Driven Jaynes–Cummings model with a Stark term: lowest level of a sector

A doublet (σz = ±1, σ₊ = σ₋† = |↑⟩⟨↓|) couples to an untruncated oscillator a. In units of a's quantum,
H = a†a + 0.25σz − 0.1σz a†a + (aσ₊ + a†σ₋) + (σ₊ + σ₋).
Enclose the lowest energy E among the states that H connects to |0,↓⟩ (no quanta).

Bounds are rounded outwards (lower ones down, upper ones up). Gaps, misses and percentage errors come from the printed numbers.

aσ₊ annihilates |0,↓⟩, and σ₊ and a†σ₋ alternately generate |0,↓⟩, |0,↑⟩, |1,↓⟩, |1,↑⟩, |2,↓⟩, …. In this chain d(n) = ⟨n|H|n⟩ and β(n) = ⟨n−1|H|n⟩², counting sites from 0.
|j,↓⟩: d(2j) = j − 0.25 + 0.1j = 1.1j − 0.25, β(2j) = j.
|j,↑⟩: d(2j+1) = j + 0.25 − 0.1j = 0.9j + 0.25, β(2j+1) = 1.
Thus d = −0.25, 0.25, 0.85, 1.15, 1.95, 2.05, 3.05, 2.95, … and β = 0, 1, 1, 1, 2, 1, 3, 1, ….

For any weight q > 0, a link can lower the energy by at most qψ(n)² + (β/q)ψ(n−1)², by a completed square. So H ≥ diag R, with R(n) = d(n) − q(n) − β(n+1)/q(n+1) and q(0) = 0. The weights q(2j) = j and q(2j+1) = 0.8 give
R(2j) = 1.1j − 0.25 − j − 1.25 = 0.1j − 1.5,
R(2j+1) = 0.9j + 0.25 − 0.8 − 1 = 0.9j − 1.55.
So R = −1.5, −1.55, −1.4, −0.65, −1.3, … and E ≥ R(1) = −1.55.

Now keep sites 0 to 6 exact. For the tail, q(2j) = j and q(2j+1) = 2 give
R(2j) = 1.1j − 0.25 − j − 0.5 = 0.1j − 0.75,
R(2j+1) = 0.9j + 0.25 − 2 − 1 = 0.9j − 2.75.
Beyond site 6, R(n) ≥ R(8) = −0.35 ≥ x = −1.315, so there the pivots of H − x, eliminated inwards by p(n) = d(n) − x − β(n+1)/p(n+1), are at least q(n). From q(7) = 2, rounding down:
p(6): 4.365 − 1/2 → 3.865
p(5): 3.365 − 3/3.865 → 2.588
p(4): 3.265 − 1/2.588 → 2.878
p(3): 2.465 − 2/2.878 → 1.77
p(2): 2.165 − 1/1.77 → 1.6
p(1): 1.565 − 1/1.6 → 0.94
p(0): 1.065 − 1/0.94 → 0.001
All are positive, so E ≥ −1.315. The state ψ = (47, −50, 31, −18, 9, −3, 1) has Σψ² = 6085 and Σdψ² = −552.25 + 625 + 816.85 + 372.6 + 157.95 + 18.45 + 3.05 = 1441.65, and the links subtract 2(2350√1 + 1550√1 + 558√1 + 162√2 + 27√1 + 3√3) ≥ 9438.5, so ⟨H⟩ ≤ (1441.65 − 9438.5)/6085 ≤ −1.314.

The coupling lowers the level by S = d(0) − E ≈ 1.06. Each row is a separate certificate, whose pivots keep more digits than the worked ones.
last site kept | lower (pivots) | upper (chain cut there) | gap/S | time
1 | −1.85 (tail) | −1.03 | 0.77 | 2 ms
2 | −1.85 (tail) | −1.23 | 0.58 | 2 ms
4 | −1.3161 | −1.3105 | 0.0053 | 2 ms
6 | −1.31456 | −1.31440 | 1.5e-4 | 2 ms
8 | −1.3144854 | −1.3144834 | 1.9e-6 | 2 ms
10 | −1.314484273 | −1.314484260 | 1.2e-8 | 3 ms
(tail): set by the least R further out.

The bound −1.55 misses by 22% of S, of which 40% is ⟨R⟩ − R(1) and 60% the dropped squares. Uncertified, ⟨a†a⟩ ≈ 0.241 and ⟨σz⟩ ≈ −0.072.

Second-order perturbation theory about site 0 gives −0.25 − 1/0.5 ≈ −2.250, which is too low by 88% of S. Fourth order adds (1/0.5²)(1/0.5 − 1/1.1) ≈ 4.364, and the sum, 2.114, is too high by 323% of S.

With the couplings scaled by λ, new round weights, and the miss and S taken from each row's upper bound:
λ | bound from the least R | E | its miss/S
0.25 | −0.3750 | [−0.3620, −0.3619] | 12%
0.5 | −0.6500 | [−0.6189, −0.6188] | 8.5%
1.5 | −2.900 | [−2.155, −2.154] | 39%
2 | −4.75 | [−3.12, −3.11] | 57%
3 | −9.75 | [−5.41, −5.40] | 84%